An electron in a layer with image forces and a magnetic field: local-energy bounds

In effective atomic units, H = −½ d²/dz² − 0.25/z + 0.125(z − 1)² acts in the 1D continuum region 0 < z < 2, with ψ = 0 on both walls. The 1/z term is the attraction to an image charge. A magnetic field B = 0.5 lies in the plane of the walls, and the momentum along them centres its parabola at z = 1. Bound E, the lowest level, from both sides.

Bounds, including intermediate ones, are rounded outwards (lower ones down, upper ones up). Gaps and shortfalls come from the printed numbers.

The terms 0.125 − 0.25z + 0.125z² are at least 0. Removing the wall at z = 2 lowers every level, to the Coulomb level n = 1, so E ≥ −0.25²/(2·1²) = −0.03125. A share 0.16 of the kinetic energy holds −0.25/z above its level n = 1, −0.03125/0.16. The other 0.84 sees the empty cavity, whose lowest level exceeds 1.233, so E ≥ 0.84·1.233 − 0.03125/0.16 ≥ 0.8404. The tangent 0.25/z ≤ (3/32)/z² + 1/6 turns the empty cavity's Bessel order 1/2 into 1/4. That function's first positive zero exceeds 2.78, so E ≥ 2.78²/8 − 1/6 ≥ 0.7993.

Put z = 2x and write ψ = f(x). On 0 < x < 1,
  Hf = [−x f″ − (1 − x + 4x² − 4x³)f]/(8x).
The boundary conditions are f(0) = 0 and f(1) = 0. If f > 0 inside, E lies between the extremes of the local energy e = Hf/f (Barta). For e to stay finite, f needs f″(0) = −f′(0) and f″(1) = 0.

Degree 4 allows:
  f = x(1 − x)(6 + 3x − 4x²) = 6x − 3x² − 7x³ + 4x⁴,
  f′ = 6 − 6x − 21x² + 16x³,
  f″ = −6 − 42x + 48x²,
  8x·Hf = 51x² − 68x³ + 25x⁴ + 20x⁵ − 44x⁶ + 16x⁷,
  e = (51 − 17x + 8x² + 28x³ − 16x⁴)/(48 + 24x − 32x²).
Expand both polynomials in x^j(1 − x)^(4 − j):
j | numerator | denominator | ratio
0 | 51 | 48 | 1.063
1 | 187 | 216 | 0.866
2 | 263 | 328 | 0.802
3 | 197 | 200 | 0.985
4 | 54 | 40 | 1.350
The denominators are positive, so f has no other zero and e is a weighted mean of the ratios. Rows 2 and 4, rounded outwards, prove 0.801 ≤ E ≤ 1.350.

Degree 8 does better:
  f = x(1 − x)(102 + 51x − 51x² − 50x³ + 16x⁴ + 22x⁵ − 9x⁶) = 102x − 51x² − 102x³ + x⁴ + 66x⁵ + 6x⁶ − 31x⁷ + 9x⁸,
  f′ = 102 − 102x − 306x² + 4x³ + 330x⁴ + 36x⁵ − 217x⁶ + 72x⁷,
  f″ = −102 − 612x + 12x² + 1320x³ + 180x⁴ − 1302x⁵ + 504x⁶,
  8x·Hf = 765x² − 369x³ − 811x⁴ − 41x⁵ + 950x⁶ − 727x⁷ + 200x⁸ + 157x⁹ − 160x¹⁰ + 36x¹¹,
  e = (765 + 396x − 415x² − 456x³ + 494x⁴ − 233x⁵ − 33x⁶ + 124x⁷ − 36x⁸)/(816 + 408x − 408x² − 400x³ + 128x⁴ + 176x⁵ − 72x⁶).
Expand both polynomials in x^j(1 − x)^(8 − j):
j | numerator | denominator | ratio
0 | 765 | 816 | 0.93750
1 | 6516 | 6936 | 0.93945
2 | 23777 | 25296 | 0.93995
3 | 48210 | 51416 | 0.93765
4 | 59399 | 63408 | 0.93677
5 | 45583 | 48504 | 0.93978
6 | 21183 | 22520 | 0.94063
7 | 5457 | 5832 | 0.93570
8 | 606 | 648 | 0.93519
Rows 8 and 6, rounded outwards, prove 0.93518 ≤ E ≤ 0.94064. Subdivision sharpens that to 0.93518 ≤ E ≤ 0.93891, with e least at x = 1.

The next level is Δ ≈ 3.64 higher. Polynomials fitted to flatten e about a numerical solution's energy, checked exactly, give:
degree | lower | upper | gap/Δ | seconds
6 | 0.925 | 0.953 | 0.0077 | 0.009
8 | 0.93812 | 0.93884 | 2.0e-4 | 0.01
10 | 0.938467 | 0.938483 | 4.4e-6 | 0.02
12 | 0.93847467 | 0.93847490 | 6.3e-8 | 0.02

At E ≈ 0.9385 the eigenfunction's series begins x − 0.5x² − 1.00x³ + 0.0213x⁴ + 0.625x⁵, and f/102 begins x − 0.5x² − x³ + 0.00980x⁴ + 0.647x⁵. The printed f of degree 8 has ⟨z⟩ ≈ 0.9703, against 0.9703 for the eigenfunction (both uncertified). Its bounds are 0.0010 Δ apart, while its mean energy is only 3.8e-9 Δ above E (from unrounded values). The comparison bounds fall short of the best upper bound by 0.27 Δ (free atom), 0.027 Δ (shared kinetic energy) and 0.038 Δ (inverse-square tangent).

Local-energy bounds on the same level with ∂ψ/∂z = −σψ at z = 2:
σ | lower | upper
0 | 0.1370 | 0.1371
0.5 | 0.3196 | 0.3197
5 | 0.7588 | 0.7589
∞ (ψ = 0) | 0.9384 | 0.9385